Weighted clusters for the spin-1/2 Heisenberg model in a field on the diamond lattice, h = 3

Spins 1/2 sit on the infinite diamond lattice. Its 3D cell has two sites (A1, A2), and A2(1,0,0) is A2 shifted by (1,0,0) cells. Each cell's four bonds are equivalent, with J = 1: A1–A2, A1–A2(1,0,0), A1–A2(0,1,0), A1–A2(0,0,−1).
H = Σ J Sᵢ·Sⱼ − h Σ Sᶻᵢ counts each bond once, with h = 3 and ħ = 1. Bound the ground-state energy per site, e.

Bounds are rounded outwards (lower ones down, upper ones up), and a tiny safety margin can shift even round values. Gaps and percentages come from the printed numbers.

Let c be the mean of ⟨S·S⟩ over the bonds and m that of ⟨Sᶻ⟩ over the sites. Then e = 2c − 3m. Let each bond take the field 0.75 |J| from each end. One bond splits by its total Sᶻ, with levels −0.75, 0.25, −0.5, 1. Term by term, e ≥ −2 × 0.75 = −1.5000.

Any state bounds e from above. These repeat a unit along the given cell vectors, perhaps with commuting or disjoint gates on top, so that interval arithmetic can evaluate them on the infinite lattice.
optimized unit | repeated by | e ≤
two unentangled spins | (1,0,0) (0,1,0) (0,0,1) | −1.0625 + 10⁻⁶
two spins with 4 commuting gates exp(−iθSᶻSᶻ), one a bond, in local axes | (1,0,0) (0,1,0) (0,0,1) | −1.0899
one 16-site cluster | (2,−1,0) (1,0,2) (0,2,0) | −1.0822
one 14-site cluster joined by three 4-site and one 2-site gate | (2,−1,0) (1,0,2) (0,2,1) | −1.0945

For Anderson's cluster bound, spread one cell's total couplings, 4 for c and −6 for m, over the matching terms in a cluster, to make an operator W. Averaged over its symmetry copies, ⟨W⟩ = 2e in the ground state, so e ≥ λ/2 for its lowest eigenvalue λ. The weights can be tuned, and other terms added with weights that cancel over equivalent places, since neither changes that average. These are six of 24 clusters tried with tuned weights, each the best trade-off of bound and simplicity in its size range, except IV, picked as a weaker contrast:
I, A1 with its four neighbours: A1, A2, A2(1,0,0), A2(0,1,0), A2(0,0,−1)
II, a bond with its six neighbours: A1, A2, A1(−1,0,0), A1(0,−1,0), A1(0,0,1), A2(1,0,0), A2(0,1,0), A2(0,0,−1)
III, A1 with three of its four neighbours and six further sites: A1, A2(1,0,0), A2(0,1,0), A2(0,0,−1), A1(1,−1,0), A1(−1,1,0), A1(1,0,1), A1(−1,0,−1), A1(0,1,1), A1(0,−1,−1)
IV, A1 with three of its four neighbours and six further sites: A1, A2(1,0,0), A2(0,1,0), A2(0,0,−1), A1(1,0,0), A1(0,1,0), A1(0,0,−1), A2(1,1,0), A2(1,0,−1), A2(0,1,−1)
V, A1 with its four neighbours and six further sites: A1, A2, A2(1,0,0), A2(0,1,0), A2(0,0,−1), A1(−1,0,0), A1(0,−1,0), A1(0,0,1), A1(1,0,0), A1(0,1,0), A1(0,0,−1)
VI, A1 with its four neighbours and nine further sites: A1, A2, A2(1,0,0), A2(0,1,0), A2(0,0,−1), A1(1,0,0), A1(0,1,0), A1(0,0,−1), A1(1,−1,0), A1(−1,1,0), A1(1,0,1), A1(−1,0,−1), A1(0,1,1), A1(0,−1,−1)

The table has certified lower bounds on e, with the number of free weights in brackets. The gap is from a row's best bound to the best trial state's energy, relative to that energy's magnitude, 1.0945.
cluster | sites | bonds | equal weights | tuned weights | added pair terms | added three-site terms | gap | seconds
I | 5 | 4 | −1.6501 | −1.2001 (1) | none free | none free | 9.6% | 0.2
II | 8 | 7 | −1.4662 | −1.1476 (2) | −1.1354 (6) | −1.1350 (13) | 3.7% | 2
III | 10 | 9 | −1.4078 | −1.1531 (3) | −1.1431 (11) | −1.1413 (42) | 4.3% | 4
IV | 10 | 12 | −1.1985 | −1.1561 (1) | −1.1474 (3) | −1.1435 (12) | 4.5% | 2
V | 11 | 10 | −1.3623 | −1.1402 (7) | −1.1262 (27) | −1.1248 (101) | 2.8% | 25
VI | 14 | 13 | −1.5083 | −1.1311 (7) | −1.1168 (35) | not run | 2.0% | 35
On VI, tuned weights close 91% of the gap from −1.5083 and added pair terms 3.5%. The 8 sites of II beat the 10 of IV by 0.0085.

Number the sites of VI from 1 to 14. Each row's terms share its weight evenly.
for | terms | equal weight | mean in a ground state of that W | tuned weight
c | 1–2 | 4/13 | 0.153 | 0.35
c | 1–3, 1–4, 1–5 | 12/13 | −0.321 | 2.12
c | 3–6, 4–7, 5–8 | 12/13 | −0.381 | 0.51
c | 3–9, 3–11, 4–10, 4–13, 5–12, 5–14 | 24/13 | −0.381 | 1.02
m | 1 | −3/7 | 0.376 | −1.94
m | 2 | −3/7 | 0.492 | −0.22
m | 3, 4, 5 | −9/7 | −0.290 | −2.77
m | 6, 7, 8 | −9/7 | 0.445 | −0.36
m | 9, 10, 11, 12, 13, 14 | −18/7 | 0.445 | −0.71
Equal weights let m be −0.290 on site 3 but 0.492 on the equivalent site 2. Tuning gives these two terms the weights −0.92 and −0.22, and both means become 0.286 in a mixture of the tuned W's lowest states. For total Sᶻ = 2, 3, 4, 5, 6, W's lowest levels are −2.1962, −2.2373, −2.2620, −2.2592, −2.2261, and no other sector goes below the least of them. With these rounded weights, interval Cholesky factorization proves W ≥ −2.2621, so e ≥ −1.1311.

That optimum still tells apart operators that the lattice makes equivalent. Added terms equalize the set below, the best of up to four tried, using seven of the 28 further free weights.
added terms | mean beforehand | weight
SˣSˣ + SʸSʸ on 1–6, 1–7, 1–8 | 0.141 | −0.43
SˣSˣ + SʸSʸ on 1–9, 1–10, 1–11, 1–12, 1–13, 1–14 | 0.141 | −0.84
SˣSˣ + SʸSʸ on 2–3, 2–4, 2–5 | 0.172 | 0.41
SˣSˣ + SʸSʸ on 3–4, 3–5, 4–5 | 0.148 | 0.02
SˣSˣ + SʸSʸ on 6–7, 6–8, 7–8 | 0.155 | 0.02
SˣSˣ + SʸSʸ on 6–9, 6–11, 7–10, 7–13, 8–12, 8–14 | 0.200 | 0.54
SˣSˣ + SʸSʸ on 9–11, 10–13, 12–14 | 0.200 | 0.27
SˣSˣ + SʸSʸ on 9–14, 10–12, 11–13 | 0.155 | 0.01
The nine earlier weights are now 0.59, 1.99, 0.47, 0.95, −2.43, −0.3, −2.45, −0.27, −0.55. With this rounding, W ≥ −2.2363, so e ≥ −1.1182, a gain of 0.0129. The table's −1.1168 comes from a separate certificate, with all 35 free weights tuned to seven decimals.

The best lower bound is the table's entry for VI with added pair terms, whose certificate isn't printed. So −1.1168 ≤ e ≤ −1.0945, which is 0.0320 to 0.0543 below the unentangled state's −1.0625. Diagonalizing 16 sites with periods (2,−1,0) (1,0,2) (0,2,0) gives an uncertified −1.1163.
uncertified mean | optimum of cluster VI | best trial state | difference × coefficient in e
c | −0.0918 | −0.0634 | 0.0568
m | 0.3110 | 0.3226 | −0.0348
The last column adds up to 0.0220, which differs from cluster VI's gap of 0.0223 owing to rounding.

Retuning cluster V, without added terms, at other values of h gives these bounds, beside its uncertified means:
h | e ≥ | c | m
0 | −0.7342 | −0.37 | 0.00
1 | −0.7750 | −0.35 | 0.08
2 | −0.9063 | −0.27 | 0.18
4 | −1.5001 | 0.17 | 0.46
5 | −2.0001 | 0.25 | 0.50
7 | −3.0001 | 0.25 | 0.50
Used as a trial state at another h, the original ground state has energy e + (−m)(h − 3), which can't be below that row's bound. Since e ≤ −1.0945, h = 4 gives m ≤ (−1.5001 + 1.0945)/(−1) ≤ 0.406 and h = 2 gives m ≥ (−0.9063 + 1.0945)/1 ≥ 0.188.